Solvable potentials from below for a cosh-type well in two-dimensional hyperbolic space

A particle in two-dimensional hyperbolic space of curvature −1 has H = −∇² + V with V = cosh⁴r + sech⁴r (ħ²/2m = 1), where r is the distance from a fixed point. E₀ < E₁ < … are its levels among radial states. Bound the first levels from below, each by its own solvable potential, and enclose the spacing E₁ − E₀.

Bounds are rounded outwards (lower ones down, upper ones up). Percentages and bounds on E₁ − E₀ come from the rounded numbers as printed.

Here ∇²ψ = ψ″ + ψ′ coth r, with weight sinh r. Put y = sech²r ∈ (0, 1], so that y′ = −2y tanh r, tanh²r = 1 − y and V = 1/y² + y².

By the min–max principle, V ≥ V₀ + C everywhere puts each level at least C above the matching level of V₀. The best V₀ can differ for each n.

Level n = 0. The Pöschl–Teller potential V₀ = −6y has levels eₙ = 1/4 − (3/2 − 2n)² for n < 3/4, and a continuum from 1/4. Since
  y²(V − V₀ − 20/3) = 1 − 20y²/3 + 6y³ + y⁴ = (y − 2/3)²(8/9 + 22y/3 + y²) + (16/9)(y − 7/12)² ≥ 0
min–max gives E₀ ≥ −2 + 20/3 = 14/3.

Level n = 1. The Pöschl–Teller potential V₀ = −30y has levels eₙ = 1/4 − (9/2 − 2n)² for n < 9/4, and a continuum from 1/4. Since
  y²(V − V₀ − 92/5) = 1 − 92y²/5 + 30y³ + y⁴ = (y − 2/5)²(136/25 + 154y/5 + y²) + (16/25)(y − 9/20)² ≥ 0
min–max gives E₁ ≥ −6 + 92/5 = 62/5.

Level n = 2. The Pöschl–Teller potential V₀ = −56y has levels eₙ = 1/4 − (13/2 − 2n)² for n < 13/4, and a continuum from 1/4. Since
  y²(V − V₀ − 138/5) = 1 − 138y²/5 + 56y³ + y⁴ = (y − 1/3)²(71/9 + 170y/3 + y²) + (98/45)(y − 5/21)² ≥ 0
min–max gives E₂ ≥ −6 + 138/5 = 108/5.

Upper bounds. The eigenvalues of H on any two-dimensional subspace, its Ritz values, lie above E₀ and E₁ in turn. Take φ = sech⁴r and the orthogonal χ = (y − 7/9)φ. Matrix elements are taken as (g, Hh) = ∫(g′h′ + Vgh). Averaging over the normalized φ², ⟨yⁿ⁺¹⟩/⟨yⁿ⟩ = (2n + 7)/(2n + 9), so ⟨1/y²⟩ = 7/3, ⟨1/y⟩ = 7/5, ⟨y⟩ = 7/9, ⟨y²⟩ = 7/11, ⟨y³⟩ = 7/13 and ⟨y⁴⟩ = 7/15. Then
  (φ, Hφ) = ⟨1/y² + 16 − 16y + y²⟩ = 7/3 + 16 − 112/9 + 7/11 = 646/99
  (φ, Hχ) = ⟨−7/(9y²) + 1/y − 112/9 + 328y/9 − 223y²/9 + y³⟩ = −49/27 + 7/5 − 112/9 + 2296/81 − 1561/99 + 7/13 = 14896/57915
  (χ, Hχ) = ⟨49/(81y²) − 14/(9y) + 865/81 − 3808y/81 + 5989y²/81 − 338y³/9 + y⁴⟩ = 343/243 − 98/45 + 865/81 − 26656/729 + 41923/891 − 182/9 + 7/15 = 25808/40095
  ‖χ‖² = ⟨49/81 − 14y/9 + y²⟩ = 49/81 − 98/81 + 7/11 = 28/891
The Ritz values solve (E − 646/99)(E − 6452/315) = 7924672/3764475, so E₀ ≤ 5199/385 − √((24181/3465)² + 7924672/3764475) < 6.4 and E₁ ≤ 5199/385 + √((24181/3465)² + 7924672/3764475) < 20.7.

So 4.6 ≤ E₀ ≤ 6.4 and 12.4 ≤ E₁ ≤ 20.7, which gives 6.0 ≤ E₁ − E₀ ≤ 16.1. Numerically (not certified) the levels are 6.06, 18.10 and 34.98, so the lower bounds 4.6, 12.4 and 21.6 miss by 12%, 47% and 111% of the first spacing.